Bazley's projection for a perturbed oscillator in two dimensions

(a) A particle in two dimensions has H = −∇² + V with V = V₀ + P, V₀ = r² and P = 1/(2(r² + 2)²) (ħ²/2m = 1). E₀ is its lowest energy. Bound E₀ from below using only matrix elements of 1/P.
(b) As in (a), with V₀ = 4r².

Bounds are rounded outwards (lower ones down, upper ones up). Gaps and percentages come from the rounded numbers as printed.

(a) The ground state has no node, so work among radial states. Here ∇²ψ = ψ″ + ψ′/r, with weight r.

With V₀ alone the levels are eₙ = 4n + 2, so E₀ ≥ 2. As P > 0, Cauchy–Schwarz gives P ≥ Σ|φᵢ⟩(M⁻¹)ᵢⱼ⟨φⱼ| over the first few eigenfunctions, with Mᵢⱼ = (φᵢ, φⱼ/P). This leaves all other levels unmoved. Here 1/P = 2r⁴ + 8r² + 8. In units of ‖φ₀‖², integrals are averages over e^(−r²), with ⟨rⁿ⁺²⟩/⟨rⁿ⟩ = (n + 2)/2.

Start with φ₀ = e^(−r²/2):
  M₀₀ = ⟨8 + 8r² + 2r⁴⟩ = 8 + 8 + 4 = 20
The lowest level moves to 2 + 1/20 = 41/20, which is under e₁ = 6 and so bounds E₀.

Add φ₁ = (1 − r²)e^(−r²/2), of energy 6 and squared norm 1:
  M₀₁ = ⟨8 − 6r⁴ − 2r⁶⟩ = 8 − 12 − 12 = −16
  M₁₁ = ⟨8 − 8r² − 6r⁴ + 4r⁶ + 2r⁸⟩ = 8 − 8 − 12 + 24 + 48 = 60
On this span the operator is diag(e) + M⁻¹diag(‖φ‖²) = [[487/236, 1/59], [1/59, 1421/236]]. Its characteristic equation 944E² − 7632E + 11729 = 0 has no root below 2.0634, which is under e₂ = 10 and so bounds E₀.

Add φ₂ = (1 − 2r² + r⁴/2)e^(−r²/2), of energy 10 and squared norm 1:
  M₀₂ = ⟨8 − 8r² − 10r⁴ + r⁸⟩ = 8 − 8 − 20 + 24 = 4
  M₁₂ = ⟨8 − 16r² − 2r⁴ + 10r⁶ + r⁸ − r¹⁰⟩ = 8 − 16 − 4 + 60 + 24 − 120 = −48
  M₂₂ = ⟨8 − 24r² + 10r⁴ + 16r⁶ − 4r⁸ − 2r¹⁰ + r¹²/2⟩ = 8 − 24 + 20 + 96 − 96 − 240 + 360 = 124
On this span the operator is diag(e) + M⁻¹diag(‖φ‖²) = [[9841/4760, 2/85, 33/4760], [2/85, 2051/340, 1/85], [33/4760, 1/85, 47659/4760]]. Its characteristic equation 76160E³ − 1379424E² + 7126220E − 9509609 = 0 has no root below 2.0672, which is under e₃ = 14 and so bounds E₀.

Upper bound. Take ψ = (2 + r²)φ with φ = e^(−3r²/4), where the prefactor cancels the denominator of P. Averaging over the normalized φ², ⟨rⁿ⁺²⟩/⟨rⁿ⟩ = (n + 2)/3, so ⟨r²⟩ = 2/3, ⟨r⁴⟩ = 8/9 and ⟨r⁶⟩ = 16/9. Then
  norm = ⟨r⁴ + 4r² + 4⟩ = 8/9 + 8/3 + 4 = 68/9
  kinetic = ⟨9r⁶/4 + 3r⁴ + r²⟩ = 4 + 8/3 + 2/3 = 22/3
  potential = ⟨r⁶ + 4r⁴ + 4r² + 1/2⟩ = 16/9 + 32/9 + 8/3 + 1/2 = 17/2
and E₀ ≤ (22/3 + 17/2)/(68/9) = 285/136 < 2.0956.

So 2.0672 ≤ E₀ ≤ 2.0956, a gap of 41% of the shift that P causes (0.0691). Numerically (uncertified) E₀ ≈ 2.06912. On the same scale the lower bounds 2.0000, 2.0500, 2.0634 and 2.0672 miss it by 100%, 28%, 8.3% and 2.8%, and the upper by 38%.

(b) With V₀ alone the levels are eₙ = 2(4n + 2), so E₀ ≥ 4. Here 1/P = 2r⁴ + 8r² + 8. In units of ‖φ₀‖², integrals are averages over e^(−2r²), with ⟨rⁿ⁺²⟩/⟨rⁿ⟩ = (n + 2)/4.

Start with φ₀ = e^(−r²):
  M₀₀ = ⟨8 + 8r² + 2r⁴⟩ = 8 + 4 + 1 = 13
The lowest level moves to 4 + 1/13 = 53/13, which is under e₁ = 12 and so bounds E₀.

Add φ₁ = (1 − 2r²)e^(−r²), of energy 12 and squared norm 1:
  M₀₁ = ⟨8 − 8r² − 14r⁴ − 4r⁶⟩ = 8 − 4 − 7 − 3 = −6
  M₁₁ = ⟨8 − 24r² + 2r⁴ + 24r⁶ + 8r⁸⟩ = 8 − 12 + 1 + 18 + 12 = 27
On this span the operator is diag(e) + M⁻¹diag(‖φ‖²) = [[143/35, 2/105], [2/105, 3793/315]]. Its characteristic equation 315E² − 5080E + 15497 = 0 has no root below 4.0856, which is under e₂ = 20 and so bounds E₀.

Upper bound. Take ψ = (2 + r²)φ with φ = e^(−4r²/3), where the prefactor cancels the denominator of P. Averaging over the normalized φ², ⟨rⁿ⁺²⟩/⟨rⁿ⟩ = 3(n + 2)/16, so ⟨r²⟩ = 3/8, ⟨r⁴⟩ = 9/32 and ⟨r⁶⟩ = 81/256. Then
  norm = ⟨r⁴ + 4r² + 4⟩ = 9/32 + 3/2 + 4 = 185/32
  kinetic = ⟨64r⁶/9 + 160r⁴/9 + 100r²/9⟩ = 9/4 + 5 + 25/6 = 137/12
  potential = ⟨4r⁶ + 16r⁴ + 16r² + 1/2⟩ = 81/64 + 9/2 + 6 + 1/2 = 785/64
and E₀ ≤ (137/12 + 785/64)/(185/32) = 4547/1110 < 4.0964.

So 4.0856 ≤ E₀ ≤ 4.0964, a gap of 12% of the shift that P causes (0.0872). Numerically (uncertified) E₀ ≈ 4.08723. On the same scale the lower bounds 4.0000, 4.0769 and 4.0856 miss it by 100%, 12% and 1.9%, and the upper by 11%.